A relativistic kinetic energy with a quadratic-plus-quartic potential in three dimensions

(a) A particle in three dimensions has H = √(p² + M²) + V with M = 0 and V = r⁴/4 + r² (ħ = c = 1). Enclose its lowest energy E₀.
(b) As in (a), with M = 1/2.
(c) As in (a), with M = 2.

Bounds are rounded outwards (lower ones down, upper ones up), and Kato's constant is rounded down. Gaps and percentages come from the rounded numbers as printed.

(a) As e^(−t|p|) preserves positivity, Barta's |p| ≥ (|p|φ)/φ holds for φ > 0. On the Poisson kernel b(b² + r²)^(−2), and on its integral over b, |p| acts as −∂/∂b.

Kato's inequality has the constant 2/π > 5/8 here, so |p| ≥ (5/8)/r. With U = V + (5/8)/r,
  r(U − 4/3) = r⁵/4 + r³ − 4r/3 + 5/8 = (r − 2/3)²(r³/4 + r²/3 + 39r/32 + 45/32) + 11r³/96 + 61r²/864 ≥ 0
so E₀ ≥ 4/3 > 1.333.

φ = (4/9 + r²)^(−1) gives |p| ≥ (4/3)/(4/9 + r²). With U = V + (4/3)/(4/9 + r²),
  (9r² + 4)(U − 49/25) = 9r⁶/4 + 10r⁴ − 341r²/25 + 104/25 = (9/4)r²(r² − 2/3)² + 13(r² − 183/325)² + 311/8125 ≥ 0
so E₀ ≥ 49/25 = 1.96.

φ = (1 + r²)^(−2) gives |p| ≥ (3 − r²)/(1 + r²). With U = V + (3 − r²)/(1 + r²),
  (r² + 1)(U − 13/6) = r⁶/4 + 5r⁴/4 − 13r²/6 + 5/6 = (r² − 2/3)²(r²/4 + 29/24) + (3/8)(r² − 8/9)² ≥ 0
so E₀ ≥ 13/6 > 2.166.

Upper bound. The state ψ = e^(−a²r²/2) has ⟨H⟩ = 2a/√π + 15/(16a⁴) + 3/(2a²). That is least near a = 1.58, and a = 3/2 gives E₀ ≤ 3/√π + 5/27 + 2/3 = 23/27 + 3/√π < 2.545.

So 2.166 ≤ E₀ ≤ 2.545, a gap of 15% of the height above M + min V (2.53). Numerically (uncertified) E₀ ≈ 2.5330. On the same scale the lower bounds 1.333, 1.960 and 2.166 miss it by 47%, 23% and 15%, and the upper by 0.47%.

(b) By Cauchy–Schwarz, √(p² + M²) ≥ k|p| + M√(1 − k²) for 0 ≤ k ≤ 1.

Kato's inequality has the constant 2/π > 5/8 here, so |p| ≥ (5/8)/r. With k = 12/13 and U = V + (12/13)((5/8)/r),
  r(U − 4/3) = r⁵/4 + r³ − 4r/3 + 15/26 = r(r − 2/3)²(r²/4 + r/3 + 4/3) + (44/27)(r − 13/22)² + 61/7722 ≥ 0
so E₀ ≥ 4/3 + 5/26 = 119/78 > 1.52.

φ = (4/9 + r²)^(−1) gives |p| ≥ (4/3)/(4/9 + r²). With k = 12/13 and U = V + (12/13)((4/3)/(4/9 + r²)),
  (9r² + 4)(U − 11/6) = 9r⁶/4 + 10r⁴ − 25r²/2 + 146/39 = (9/4)r²(r² − 2/3)² + 13(r² − 27/52)² + 149/624 ≥ 0
so E₀ ≥ 11/6 + 5/26 = 79/39 > 2.02.

φ = (1 + r²)^(−2) gives |p| ≥ (3 − r²)/(1 + r²). With k = 24/25 and U = V + (24/25)((3 − r²)/(1 + r²)),
  (r² + 1)(U − 53/25) = r⁶/4 + 5r⁴/4 − 52r²/25 + 19/25 = (r² − 2/3)²(r²/4 + 313/300) + (27/50)(r² − 20/27)² ≥ 0
so E₀ ≥ 53/25 + 7/50 = 113/50 = 2.26.

Upper bound. The state ψ = e^(−a²r²/2) has ⟨H⟩ ≤ √(3a²/2 + 1/4) + 15/(16a⁴) + 3/(2a²), by concavity of the root. That is least near a = 1.56, and a = 3/2 gives E₀ ≤ √58/4 + 5/27 + 2/3 = 23/27 + √58/4 < 2.76.

So 2.26 ≤ E₀ ≤ 2.76, a gap of 24% of the height above M + min V (2.12). Numerically (uncertified) E₀ ≈ 2.616. On the same scale the lower bounds 1.52, 2.02 and 2.26 miss it by 52%, 28% and 17%, and the upper by 6.8%.

(c) Kato's inequality has the constant 2/π > 5/8 here, so |p| ≥ (5/8)/r. With k = 3/5 and U = V + (3/5)((5/8)/r),
  r(U − 1) = r⁵/4 + r³ − r + 3/8 = r(r − 1/2)²(r²/4 + r/4 + 19/16) + (9/8)(r − 83/144)² + 23/18432 ≥ 0
so E₀ ≥ 1 + 8/5 = 13/5 = 2.6.

φ = (1/4 + r²)^(−1) gives |p| ≥ 1/(1/4 + r²). With k = 3/5 and U = V + (3/5)(1/(1/4 + r²)),
  (4r² + 1)(U − 27/20) = r⁶ + 17r⁴/4 − 22r²/5 + 21/20 = (r² − 1/2)²(r² + 57/20) + (12/5)(r² − 3/8)² ≥ 0
so E₀ ≥ 27/20 + 8/5 = 59/20 = 2.95.

φ = (1 + r²)^(−2) gives |p| ≥ (3 − r²)/(1 + r²). With k = 3/5 and U = V + (3/5)((3 − r²)/(1 + r²)),
  (r² + 1)(U − 23/15) = r⁶/4 + 5r⁴/4 − 17r²/15 + 4/15 = (289/240)(r² − 8/17)² + r⁶/4 + 11r⁴/240 ≥ 0
so E₀ ≥ 23/15 + 8/5 = 47/15 > 3.13.

Upper bound. The state ψ = e^(−a²r²/2) has ⟨H⟩ ≤ √(3a²/2 + 4) + 15/(16a⁴) + 3/(2a²), by concavity of the root. That is least near a = 1.70, and a = 5/3 gives E₀ ≤ 7√6/6 + 243/2000 + 27/50 < 3.52.

So 3.13 ≤ E₀ ≤ 3.52, a gap of 27% of the height above M + min V (1.46). Numerically (uncertified) E₀ ≈ 3.462. On the same scale the lower bounds 2.60, 2.95 and 3.13 miss it by 59%, 35% and 23%, and the upper by 4.0%.